Two-sided Dirac bounds for a quark with scalar confinement

In the continuum in three dimensions (ħ = c = 1, unit mass), the radial Dirac equations are G′ + κG/r = (1 + S + E − V)F and F′ − κF/r = (1 + S − E + V)G, with V = −0.8/√(r² + 1) and S = 0.05√r. Bound the lowest level above −1 for κ = −1, κ = −2 and κ = 1. Errors are relative to E.

Bounds are rounded outwards (lower ones down, upper ones up). Errors come from the printed numbers.

Eliminating F shows that Q = ∫[(G′ + κG/r)²/(1 + S + E − V) + (1 + S − E + V)G²] dr vanishes on an eigenfunction. Its denominator is positive for E > −1, as V ≤ S. Completing the square with any guess y(r) for −F/G gives Q ≥ ∫(1 + y²)(L − E)G² dr, where L = V + ((1 + S)(1 − y²) + y′ − 2κy/r)/(1 + y²). So E ≥ inf L. Since Q falls as E rises, any G with Q < 0 at a trial energy puts a level below it (Talman's minimax). Averages are taken in G². From a simple start, and with coefficients from convex optimization, each step adds the term that does best and can be rounded and proved in interval arithmetic, with near ties going to the shorter formula. A few of the others, picked by rank, are compared with it, using unrounded and uncertified optima. The tables give L at a few radii, the lower bound's error, and the time to round and prove it. Errors are measured from the middle of a validated node count's interval.

Take κ = −1.
1. With y = 0.3, L = V + (0.91(1 + S) + 0.6/r)/1.09 ≥ 0.807, tightest at r ≈ 1.7.
2. Adding r/√(4 + r²) removes 92% of the error. That gain would be 92% as large with 1/(1 + r) and 44% with r e^(−r). With y = 0.05 + 0.289r/√(4 + r²), y′ + 2y/r = 0.1/r + 0.578(6 + r²)/(4 + r²)^(3/2) and L ≥ 0.8657, tightest at r ≈ 0.88 and 3.2.
3. Adding r/(1 + r) removes 52% of the error. That gain would be 96% as large with r e^(−5r) and 6.8% with r e^(−0.2r). The constant drops out. With y = 0.15r/√(4 + r²) + 0.219r/(1 + r), y′ + 2y/r = 0.3(6 + r²)/(4 + r²)^(3/2) + 0.219(3 + 2r)/(1 + r)² and L ≥ 0.8682, tightest at r ≈ 1.0 and 3.2.
4. Adding r/√(0.04 + r²) removes 39% of the error. That gain would be 54% as large with r/(0.04 + r²) and under 1% with r/(5 + r). With y = 0.08r/√(4 + r²) + 0.334r/(1 + r) − 0.0279r/√(0.04 + r²), y′ + 2y/r = 0.16(6 + r²)/(4 + r²)^(3/2) + 0.334(3 + 2r)/(1 + r)² − 0.1395(3 + 50r²)/(1 + 25r²)^(3/2) and L ≥ 0.8691, tightest at r ≈ 1.2 and 3.5.
A node count gives 0.8705131 < E < 0.8705132.
step | L(0.4) | L(1.2) | L(2.3) | L(3.7) | L(6) | error | time
1 | 1.495 | 0.827 | 0.819 | 0.855 | 0.897 | 7.3% | 20 ms
2 | 0.9277 | 0.8687 | 0.8682 | 0.8665 | 0.8794 | 0.55% | 90 ms
3 | 0.9085 | 0.8687 | 0.8693 | 0.8686 | 0.8758 | 0.27% | 0.2 s
4 | 0.8955 | 0.8692 | 0.8700 | 0.8691 | 0.8728 | 0.16% | 0.3 s
G = r e^(−0.58r) has ⟨V + S⟩ ≈ −0.271200 and ⟨0.58²/(1.8755 + S − V)⟩ ≈ 0.146672, whose sum is below −0.1245, so E ≤ 0.8755 (0.57%). G = r e^(−0.724√(r² + 2.25)) has ⟨V + S⟩ ≈ −0.27820012 and ⟨(0.724r/√(2.25 + r²))²/(1.870593 + S − V)⟩ ≈ 0.14879243, whose sum is below −0.129407, so E ≤ 0.870593 (0.0092%). The Schrödinger equation gives about 0.8872, rest mass included, which these bounds exclude even without the node count.

Take κ = −2.
1. With y = 0.23, L = V + (0.9471(1 + S) + 0.92/r)/1.0529 ≥ 1.013, tightest at r ≈ 3.6.
2. Adding r/(5 + r) removes 87% of the error. That gain would be 99% as large with r/√(25 + r²). With y = 0.136 + 0.2005r/(5 + r), y′ + 4y/r = 0.544/r + 0.2005(25 + 4r)/(5 + r)² and L ≥ 1.0253, tightest at r ≈ 2.8 and 7.5.
3. Adding r e^(−2r) removes 83% of the error. That gain would be 87% as large with r/√(1 + r²). With y = 0.13 + 0.2068r/(5 + r) − 0.234r e^(−2r), y′ + 4y/r = 0.52/r + 0.2068(25 + 4r)/(5 + r)² + 0.234(2r − 5)e^(−2r) and L ≥ 1.0268, tightest at r ≈ 3.3 and 7.3.
A node count gives 1.0271132 < E < 1.0271133.
step | L(1) | L(2.7) | L(4.4) | L(6.6) | L(10) | error | time
1 | 1.253 | 1.019 | 1.015 | 1.028 | 1.050 | 1.4% | 20 ms
2 | 1.1116 | 1.0253 | 1.0259 | 1.0254 | 1.0262 | 0.18% | 0.1 s
3 | 1.02925 | 1.02703 | 1.02699 | 1.02685 | 1.02770 | 0.030% | 0.2 s
G = r² e^(−0.52r) has ⟨V + S⟩ ≈ −0.088012 and ⟨0.52²/(2.0282 + S − V)⟩ ≈ 0.116144, whose sum is below 0.0282, so E ≤ 1.0282 (0.11%). G = r^2.34 e^(−0.608r) has ⟨V + S⟩ ≈ −0.09024049 and ⟨(0.34/r − 0.608)²/(2.02719 + S − V)⟩ ≈ 0.11743020, whose sum is below 0.02719, so E ≤ 1.02719 (0.0075%).

Take κ = 1.
1. With y = −1.07/r + 0.2, y′ − 2y/r = 3.21/r² − 0.4/r and L ≥ 0.995, tightest at r ≈ 3.7.
2. Adding r/(2 + r) removes 96% of the error. That gain would be 98% as large with 1/(5 + r). With y = −0.99/r − 0.13 + 0.439r/(2 + r), y′ − 2y/r = 2.97/r² + 0.26/r − 0.878(1 + r)/(2 + r)² and L ≥ 1.01772, tightest at r ≈ 1.4 and 4.9.
3. Adding e^(−0.05r) removes 94% of the error. That gain would be 99.8% as large with r/√(400 + r²). With y = −1.033/r + 0.043 + 0.3242r/(2 + r) − 0.10498e^(−0.05r), y′ − 2y/r = 3.099/r² − 0.086/r − 0.6484(1 + r)/(2 + r)² + 0.005249(40 + r)e^(−0.05r)/r and L ≥ 1.018618, tightest at r ≈ 2.8 and 6.0.
A node count gives 1.0186803 < E < 1.0186804.
step | L(1) | L(2.4) | L(4.1) | L(6.2) | L(10) | error | time
1 | 1.179 | 1.015 | 0.997 | 1.014 | 1.051 | 2.3% | 0.2 s
2 | 1.02026 | 1.01876 | 1.01796 | 1.01824 | 1.02478 | 0.094% | 0.2 s
3 | 1.018652 | 1.018635 | 1.018641 | 1.018619 | 1.019056 | 0.0061% | 0.5 s
G = r² e^(−0.56r) has ⟨V + S⟩ ≈ −0.1051525 and ⟨(3/r − 0.56)²/(2.01927 + S − V)⟩ ≈ 0.1244144, whose sum is below 0.01927, so E ≤ 1.01927 (0.058%). G = r^2.23 e^(−0.618r) has ⟨V + S⟩ ≈ −0.10450683 and ⟨(3.23/r − 0.618)²/(2.01873 + S − V)⟩ ≈ 0.12322872, whose sum is below 0.01873, so E ≤ 1.01873 (0.0049%).

Without the node counts, the best bounds above put E(−2) − E(−1) between 0.1562 and 0.1581, and E(1) − E(−2) between −0.00858 and −0.00807, which fixes the sign of this spin–orbit splitting.